The magnetization curve of a spin-½ Heisenberg strip with two sites and two triangles per cell

Each cell n ∈ ℤ has spins aₙ and bₙ of length ½ (ħ = 1), and

H = H₀ − h Sᶻ_total, with H₀ = Σₙ [aₙ·bₙ + bₙ·aₙ₊₁ − 2 (aₙ·aₙ₊₁ + aₙ·aₙ₊₂)].

Bound M, the ground state's Sᶻ per cell, for h ≥ 0.

Bounds on energies, M and h are rounded outwards (lower ones down, upper ones up). Widths come from the printed bounds.

Let e(h) be the ground-state energy per cell. At h = 1.4, the translates of

K = 0.25 a₁·b₁ + 0.25 a₂·b₂ + 0.5 a₃·b₃ + 0.45 b₁·a₂ + 0.55 b₂·a₃ + 0.65 a₁·a₂ − 2.65 a₂·a₃ − 2 a₁·a₃ − 0.2 aᶻ₁ − 0.45 aᶻ₂ − 0.75 aᶻ₃ − 0.5 bᶻ₁ − 0.55 bᶻ₂ − 0.35 bᶻ₃

add up to H. The lowest sectors of K begin at −1.893 for total Sᶻ = 0 (20 states), −2.104 for 1 (15), −2.109 for 2 (6) and −1.9 for 3 (1). So e(1.4) ≥ −2.109.

Below, L ≤ e comes in the same way from clusters of up to eleven spins, with optimized weights. These are separate certificates, which are not printed, and L(1.4) = −2.069 improves on the bound from K. A matrix-product state with ⟨H₀⟩ ≤ ε and magnetization m (both rounded safely) gives e ≤ U = ε − hm, rounded up. Reversing all spins shows that M ≥ 0 for h > 0. A ground state at h is a trial state at h′, so (h′ − h)M ≤ U(h) − L(h′), and the best h′ on each side gives the last column. A cluster certificate proves M = 1 for h > 2.001.

h | ε | m | U | L | proved M
0 | −1.6905 | 0 | −1.6905 | −1.745 | within ±0.17
0.2 | −1.6852 | 0.0479 | −1.6947 | −1.752 | 0 to 0.24
0.4 | −1.6641 | 0.1175 | −1.7111 | −1.767 | 0 to 0.30
0.6 | −1.6245 | 0.1965 | −1.7424 | −1.787 | 0 to 0.37
0.8 | −1.5644 | 0.2822 | −1.7901 | −1.835 | 0.06 to 0.47
1 | −1.482 | 0.3737 | −1.8557 | −1.89 | 0.17 to 0.54
1.2 | −1.3747 | 0.4711 | −1.94 | −1.975 | 0.26 to 0.64
1.4 | −1.2389 | 0.5755 | −2.0446 | −2.069 | 0.38 to 0.74
1.6 | −1.0684 | 0.689 | −2.1708 | −2.195 | 0.50 to 0.83
1.8 | −0.8513 | 0.8166 | −2.3211 | −2.337 | 0.63 to 0.90
2 | −0.49999 | 1 | −2.49999 | −2.50001 | 0.81 to 1
2.2 | −0.5 | 1 | −2.7 | −2.7 | 1

The trial magnetization rises at every step of this grid until it saturates.

At h = 1, the rows 0.6 and 1.4 give (−1.787 + 1.8557)/0.4 ≤ M ≤ (−1.8557 + 2.069)/0.4. That interval depends on the cluster (a run of sites in the order a₁, b₁, a₂, …) as follows. The row a₁…b₃ beats the −2.109 of K on the same cluster, because K has simple weights in place of the optimal ones.

best of up to three clusters of each length, by the sum of both L | L(0.6) | L(1.4) | M(1) | width, as a part of saturation | time
a₁…a₃ | −1.932 | −2.143 | 0 to 0.72 | 72% | 0.05 s
a₁…b₃ | −1.871 | −2.105 | 0 to 0.63 | 63% | 0.1 s
a₁…a₄ | −1.853 | −2.102 | 0.006 to 0.62 | 61% | 0.2 s
a₁…b₄ | −1.82 | −2.095 | 0.08 to 0.60 | 52% | 0.5 s
a₁…a₅ | −1.811 | −2.086 | 0.11 to 0.58 | 47% | 0.9 s
a₁…b₅ | −1.801 | −2.077 | 0.13 to 0.56 | 43% | 2 s
first table (up to 11 spins) | −1.787 | −2.069 | 0.17 to 0.54 | 37% | 3 s

The rounded table can't prove an exactly flat plateau, but it limits how wide one can be. A state of magnetization M has ⟨H₀⟩ ≥ L + hM for every row of the first table. To be a ground state it must lie at or below every trial energy, which is possible only between the fields listed here for chosen values of M.

M | ⟨H₀⟩ ≥ | lowest h | highest h
0 | −1.745 | 0 | (−1.6245 + 1.745)/0.1965 ≤ 0.62
1/2 | −1.369 | (−1.369 + 1.5644)/(0.5 − 0.2822) ≥ 0.89 | (−1.0684 + 1.369)/(0.689 − 0.5) ≤ 1.60